An infinite flat honeycomb sheet of BeSe, with a cell of 6.9 bohr and model ions

The sheet has two axes of 6.9 bohr at 120°, and each cell holds Be at (1/3, 2/3, 0) and Se at (2/3, 1/3, 0), given as two fractions of those axes and a height z in bohr. The atoms are clamped model ions, with Z = 2, r_c = 1 for Be, and Z = 6, r_c = 0.85 for Se. They repel as point charges, and attract an electron by −Z[erf(2r/r_c + 2) + erf(2r/r_c − 2)]/2r. Electrons, N = 8 per cell, move in all of three-dimensional space with kinetic energy p²/2 and repulsion 1/r (atomic units). Bound the ground-state energy per cell, e, in the limit of large periodic supercells.

Bounds are rounded outwards (lower ones down, upper ones up). Gaps and percentages come from the printed numbers.

From below. Replace the repulsion by erf(r/s)/r with s = 1.5, which is smaller and has a positive Fourier transform. Its energy then lies above its tangent at any reference charge (Onsager). Neutralize each ion by Gaussian clouds ∝ exp(−r²/w²), with the charges Be 2 (w = 2.4); Se 6 (w = 1.7). The electrons become independent, and a cloud of charge q adds q erf(r/√(w² + s²))/r to its ion's potential, which makes it short-ranged:

r | 0.4 | 0.9 | 2 | 3 | 4
Be | 0.57 | −0.092 | −0.32 | −0.089 | −0.023
Se | 1.9 | −0.94 | −0.64 | −0.12 | −0.019

The constants per cell are −N/(s√π) = −3.009 for the electrons' self-energy, −7.776 for the clouds', and 0.822 from the leftover repulsions Σqq′ erfc(d/√(w² + w′² + s²))/d between sites at distance d. They come from these pairs, at unrounded d:

pair | d | number per cell | energy
Be–Se | 3.984 | 3 | 0.795
Be–Be | 6.900 | 3 | 0.015
Se–Se | 6.900 | 3 | 0.009
Be–Se | 7.967 | 3 | 0.003
others | – | – | 5×10⁻⁵

Neumann walls can only lower the levels, so cut space at a centred slab of thickness 12. Outside it the potential exceeds −0.0012, so nothing there lies below the Fermi level, −0.132. Each screened ion's potential is negative from the walls on, so adding its mirror images lowers the potential inside and makes it periodic. Those bands are certified with 1522 cosine and plane waves, where a Schur complement for the others costs 0.0031, and on 100 k-points, where concavity in k costs 0.015. With both allowances they sum to at least −2.470, and the occupied ones, with all but the farthest waves' part of that complement, are:

band | parity | near k = 0 | sampled range | electrons | energy
1 | even in z | −0.635 | −0.635 to −0.599 | 2 | −1.223
2 | even in z | −0.151 | −0.309 to −0.151 | 2 | −0.538
3 | even in z | −0.151 | −0.245 to −0.151 | 2 | −0.389
4 | odd in z | −0.187 | −0.187 to −0.132 | 2 | −0.304
The energies total −2.454. Concavity, the farthest waves and rounding take off another 0.016.

From above. Take Bloch orbitals that vanish on the walls (1413 waves, periodic parts frozen around each of 25 k-points). Confining the electric field to the slab can only raise its energy (Thomson), which bounds the electrostatics by an Ewald sum over mirror images, whose cores only repel. The freezing damps exchange at separation r by no more than a factor 1 − (r/16)², and what lies beyond is negative and dropped.

trial state | kinetic | ions and Hartree ≤ | exchange ≤ | e ≤ | time
unpolarized | 3.725 | −11.552 | −2.329 | −10.15 | 10 s

The lower bound depends on the clouds as follows, each with its own s. The sums list the three constants in the order above, and gaps are relative to the trial state's exchange energy.

clouds | s | constants + bands | e ≥ | gap to −10.15, over 2.329 | time
points (w = 0) | 2.3 | −1.962 − 9.812 + 0.130 − 2.120 | −13.77 | 155% | 4 s
Be 2 (w = 2.4); Se 6 (w = 1.7) | 1.5 | −3.009 − 7.776 + 0.822 − 2.470 | −12.44 | 98% | 4 s
Be 1.1 (w = 2.3) + 0.9 (w = 2.5); Se 6 (w = 1.7) | 1.5 | −3.009 − 7.778 + 0.816 − 2.462 | −12.44 | 98% | 4 s

At fixed clouds, s trades two losses, measured here in the best trial state: the dropped repulsion erfc(r/s)/r, mirror images included, and the energy of the density's fluctuations about its mean.

s | dropped repulsion | fluctuations | constants + bands | e ≥
0.68 | 0.191 | 4.48 | −6.638 − 8.781 + 0.571 − 0.585 | −15.44
1 | 0.415 | 2.50 | −4.514 − 8.438 + 0.644 − 0.978 | −13.29
1.5 | 0.931 | 1.25 | −3.009 − 7.776 + 0.822 − 2.470 | −12.44
1.9 | 1.47 | 0.804 | −2.376 − 7.208 + 1.022 − 4.076 | −12.64
2.2 | 1.92 | 0.603 | −2.052 − 6.790 + 1.211 − 5.383 | −13.02

The walls can also be moved in. The spreads are the electrons' uncertified rms z.

slab | potential outside ≥ | e ≥ (Neumann) | spread | e ≤ (Dirichlet) | spread
7 | −0.098 | −12.55 | 1.35 | −9.99 | 1.20
10 | −0.0074 | −12.45 | 1.34 | −10.14 | 1.33
12 | −0.0012 | −12.44 | 1.33 | −10.15 | 1.36

So −12.44 ≤ e ≤ −10.15, a gap of 0.286 per electron. Per cell it is 98% of the trial exchange energy and 23% of the upper bound's size. Narrowing the slab to 7 costs 0.11 below and 0.16 above. At s = 1.5 the two losses make up 40.7% and 54.6% of the gap, and the band sum's allowances 0.8%, which leaves 3.9% for the rest.